Twelve impenetrable particles of unequal masses

Point particles of masses 1, 1, 3, 3, 3, 3, 3, 1, 1, 3, 3 and 3 keep that order in a hard box of length 1. H = −Σ(1/mᵢ)∂ᵢ², and ψ vanishes at every contact, so this is a billiard in a 12-simplex. Bound its ground energy E, in units of π².

Bounds are rounded outwards (lower ones down, upper ones up). Percentages come from the printed bounds.

Equal masses m are free fermions with E = 650/m, and adding mass lowers E, so 650/3 ≤ E ≤ 650.

Let s₀, …, s₁₂ be the gaps. Their product φ is positive, and its local energy Hφ/φ, whose minimum is a lower bound (Barta), is 2/(s₀s₁) + 2/(s₁s₂) + 2/(3s₂s₃) + 2/(3s₃s₄) + 2/(3s₄s₅) + 2/(3s₅s₆) + 2/(3s₆s₇) + 2/(s₇s₈) + 2/(s₈s₉) + 2/(3s₉s₁₀) + 2/(3s₁₀s₁₁) + 2/(3s₁₁s₁₂). Apply AM–GM with the weights (8, 6, 4, 4, 4, 4, 4, 7, 7, 4, 4, 6)/62. The resulting monomial is least at s = (8, 14, 10, 8, 8, 8, 8, 11, 14, 11, 8, 10, 6)/124, so π²E ≥ 8×62³/(6¹²·7¹⁴·8⁵⁶·10²⁰·11²²·12²⁸·14²⁸·18⁶)^(1/62), or E ≥ 204.3.

Dropping the kinetic energy of every (k + 1)-th particle turns it into a wall that may stand anywhere. A block between walls costs e/length², and by Hölder the blocks together cost at least (Σ∛e)³. Unequal blocks are triangles and tetrahedra, certified by finite elements. Their e and all cube roots are rounded down.

k | frozen particles | blocks' masses and e | cost
1 | 1, 3, 5, 7, 9, 11 | (1) 1; (3) 1/3; (3) 1/3; (1) 1; (3) 1/3; (3) 1/3 | (1 + 0.693 + 0.693 + 1 + 0.693 + 0.693)³ ≥ 108.6
1 | 2, 4, 6, 8, 10, 12 | (1) 1; (3) 1/3; (3) 1/3; (3) 1/3; (1) 1; (3) 1/3 | (1 + 0.693 + 0.693 + 0.693 + 1 + 0.693)³ ≥ 108.6
2 | 1, 4, 7, 10 | (1, 3) 3.111; (3, 3) 5/3; (1, 1) 5; (3, 3) 5/3 | (1.459 + 1.185 + 1.709 + 1.185)³ ≥ 169.8
2 | 2, 5, 8, 11 | (1) 1; (3, 3) 5/3; (3, 3) 5/3; (1, 3) 3.111; (3) 1/3 | (1 + 1.185 + 1.185 + 1.459 + 0.693)³ ≥ 168.3
2 | 3, 6, 9, 12 | (1, 1) 5; (3, 3) 5/3; (3, 1) 3.111; (3, 3) 5/3 | (1.709 + 1.185 + 1.459 + 1.185)³ ≥ 169.8
3 | 1, 5, 9 | (1, 3, 3) 7.330; (3, 3, 1) 7.330; (3, 3, 3) 14/3 | (1.942 + 1.942 + 1.671)³ ≥ 171.4
3 | 2, 6, 10 | (1) 1; (3, 3, 3) 14/3; (3, 1, 1) 10.12; (3, 3) 5/3 | (1 + 1.671 + 2.163 + 1.185)³ ≥ 218.0
3 | 3, 7, 11 | (1, 1) 5; (3, 3, 3) 14/3; (1, 1, 3) 10.12; (3) 1/3 | (1.709 + 1.671 + 2.163 + 0.693)³ ≥ 242.5
3 | 4, 8, 12 | (1, 1, 3) 10.12; (3, 3, 3) 14/3; (1, 3, 3) 7.330 | (2.163 + 1.671 + 1.942)³ ≥ 192.6

Each particle moves in k of its k + 1 rows, so E ≥ 108.6 + 108.6 ≥ 217.2, E ≥ (169.8 + 168.3 + 169.8)/2 ≥ 253.9 and E ≥ (171.4 + 218.0 + 242.5 + 192.6)/3 ≥ 274.8. From above, try Πsᵃ, with a power a for each gap.

gap | adjacent Σ1/m | a | Σ(1/m)/(2a − 1) | mean s
s₀ | 1 | 3/2 | 1/2 | 4/49 = 0.082
s₁ | 1 + 1 = 2 | 7/4 | 4/5 | 4.5/49 = 0.092
s₂ | 1 + 1/3 = 4/3 | 3/2 | 2/3 | 4/49 = 0.082
s₃ | 1/3 + 1/3 = 2/3 | 5/4 | 4/9 | 3.5/49 = 0.071
s₄ | 1/3 + 1/3 = 2/3 | 5/4 | 4/9 | 3.5/49 = 0.071
s₅ | 1/3 + 1/3 = 2/3 | 5/4 | 4/9 | 3.5/49 = 0.071
s₆ | 1/3 + 1/3 = 2/3 | 5/4 | 4/9 | 3.5/49 = 0.071
s₇ | 1/3 + 1 = 4/3 | 3/2 | 2/3 | 4/49 = 0.082
s₈ | 1 + 1 = 2 | 7/4 | 4/5 | 4.5/49 = 0.092
s₉ | 1 + 1/3 = 4/3 | 3/2 | 2/3 | 4/49 = 0.082
s₁₀ | 1/3 + 1/3 = 2/3 | 5/4 | 4/9 | 3.5/49 = 0.071
s₁₁ | 1/3 + 1/3 = 2/3 | 5/4 | 4/9 | 3.5/49 = 0.071
s₁₂ | 1/3 | 1 | 1/3 | 3/49 = 0.061

With Σ(2a + 1) = 49 and the fourth column's sum, Dirichlet's integral gives π²E ≤ 48×47×(71/10)/4. A polynomial factor improves on it:

degree | terms | E ≤ | excess over 274.8 | time
0 | 1 | 405.8 | 48% | 9 ms
1 | 13 | 400.6 | 46% | 10 ms
2 | 91 | 370.8 | 35% | 30 ms
3 | 455 | 362.2 | 32% | 0.8 s

So 274.8 ≤ E ≤ 362.2, where the lower bound is that of k = 3. The last trial state has the mean gaps (0.078, 0.098, 0.086, 0.069, 0.068, 0.069, 0.069, 0.086, 0.099, 0.086, 0.069, 0.068, 0.055).